Zero-point energy of ¹³⁸Ba²⁷Al from local energies

The ⁴Σ⁻ state of ¹³⁸Ba²⁷Al, not rotating and with electron spin ignored, is modelled in cm⁻¹ on the whole line by

H = −0.6601 d²/dx² + V, V = 17740y² + 500y³ + 400y⁴, y = 1 − e⁻ˣ < 1.

Here x = 0.94(r − 3.046) for a bond length r in Å, and the reduced mass 22.566 u gives the kinetic coefficient K = 0.6601. V was fitted to CCSD(T)/def2-TZVPP energies from 2.75 to 3.51 Å (rms error 1 cm⁻¹ about its unrounded minimum) and made to keep a single well outside that range; the rounded numbers define H.

Enclose the lowest eigenvalue E₀, and test the spectroscopic formulas for ¹³⁸Ba²⁷Al against it. All claims are about this model, not about experiment.

Bounds, including any figure marked "at least", are rounded outwards (lower ones down, upper ones up). Slacks and percentages come from the printed numbers.

Expanding, V = 17740(x² − 0.9718x³ + 0.5636x⁴ + …). Perturbation theory then gives levels Y₀₀ + ωₑ(v + ½) − ωₑxₑ(v + ½)², with ωₑ = 2√(0.6601·17740) = 216.4271148, ωₑxₑ = 0.6108501 and Dunham's constant Y₀₀ = 0.0031411.

A Morse curve D(y − η)² has levels (2v + 1)√(KD)(1 − η) − K(v + ½)². With D = 17587.7 and η = −7.1×10⁻⁵, V minus that curve is about −8.866×10⁻⁵ − 2.497y + 152.3y² + 500y³ + 400y⁴, which is at least −0.011 (lowest at y = 0.008). So

E₀ ≥ √(0.6601·17587.7)·1.000071 − 0.6601/4 − 0.011 ≥ 107.57.

For A = d/dx + W(y), H = K A†A + U with U = V − KW² + K(1 − y)dW/dy, so E₀ ≥ min U. A linear W repeats the Morse comparison. A term wy² in W would cancel the 500y³ at w ≈ 2.31, and keeps U bounded below for |w| < √(400/0.6601) = 24.6. Take

W = −0.48591 + 163.94y + 2.31y²,
U ≈ 108.06094 + 0.0001127y − 2.629y² + 0.03841y³ + 396.5y⁴.

U has minima 108.05657 at y = −0.058 and 108.05659 at y = 0.058, so E₀ ≥ 108.0565. That removes 98% of the Morse bound's slack. It is still 0.0075 under the best upper bound below, 108.0639652. In an uncertified grid solution the discarded K⟨A†A⟩ accounts for under 10⁻⁵ cm⁻¹, and the rest is the mean of U above the bound.

From above, take φ = exp(−163.52x − 164e⁻ˣ). Integrating by parts, 328⟨yⁿ⁺¹⟩ = (0.96 − n)⟨yⁿ⟩ + n⟨yⁿ⁻¹⟩, so ⟨y⟩ = 0.002927, ⟨y²⟩ = 0.00304842356, ⟨y³⟩ = 8.1808×10⁻⁶ and ⟨y⁴⟩ = 2.78310×10⁻⁵. The kinetic energy is 0.6601·163.52/2, and

E₀ ≤ ⟨H⟩ ≈ 53.9697760 + 54.0790339 + 0.0040904 + 0.0111324, at most 108.064033.

The local energy Hφ/φ ≈ 108.104 − 4.33y − 14.05y² + 500y³ + 400y⁴ has variance σ² = 0.043749. Also V ≥ 17590(y + 0.0002)² − 0.1, which puts E₁ above 321.7. Temple's inequality, E₀ ≥ ⟨H⟩ − σ²/(E₁ − ⟨H⟩), then lowers ⟨H⟩ by 0.043749/(321.7 − 108.064033) ≈ 0.0002048, to E₀ ≥ 108.063827.

Now multiply φ by a polynomial F(y). Any positive ψ gives Barta's bound E₀ ≥ min Hψ/ψ, which is the factorization with W = −ψ′/ψ; a linear program chooses F for it. Temple's bound uses the F of lowest energy (Ritz's). Each slack is the distance below 108.0639652, relative to the anharmonic shift |E₀ − ωₑ/2| = 0.150.

degree ≤ | Barta | slack | Temple | slack | Ritz (upper) | time
0 | −3.36 | 74300% | 108.063827 | 0.092% | 108.064033 | 200 ms
2 | 107.74 | 216% | 108.06384 | 0.083% | 108.064027 | 300 ms
4 | 108.047 | 11% | 108.0639650 | 0.00013% | 108.0639652 | 500 ms
6 | 108.06353 | 0.29% | 108.0639651 | 6.7×10⁻⁵% | 108.0639652 | 700 ms
8 | 108.0639601 | 0.0034% | 108.0639651 | 6.7×10⁻⁵% | 108.0639652 | 2.6 s

Barta's certificate for degree ≤ 6 is F = 1 + 0.005982y + 0.031y² − 0.746y³ − 1.028y⁴ − 0.737y⁵ + 1.5y⁶. Its local energy dips to 108.063533 at y = −0.107, 108.063533 at y = −0.008 and 108.063530 at y = 0.085, while φ has an rms width of 0.055 in y. Sturm's theorem shows that neither F nor (H − 108.06353)(Fφ)/φ has a root with y ≤ 1.

Barta's bound passes Temple's for φ alone at degree 8. For ¹³⁸Ba²⁷Al the best enclosure is 108.0639651 ≤ E₀ ≤ 108.0639652 cm⁻¹. Hence ωₑ/2 = 108.214 is too high by at least 0.14, ωₑ/2 − ωₑxₑ/4 = 108.06084 is too low by at least 0.0031 and ωₑ/2 − ωₑxₑ/4 + Y₀₀ = 108.0639860 is too high by at least 2.0×10⁻⁵.

Gaps and ratios use the printed bounds unless stated. Intermediate decimals and uncertified values are each rounded from full precision. The final lower bound is the table's at degree 6, and the worked certificates are lower rungs.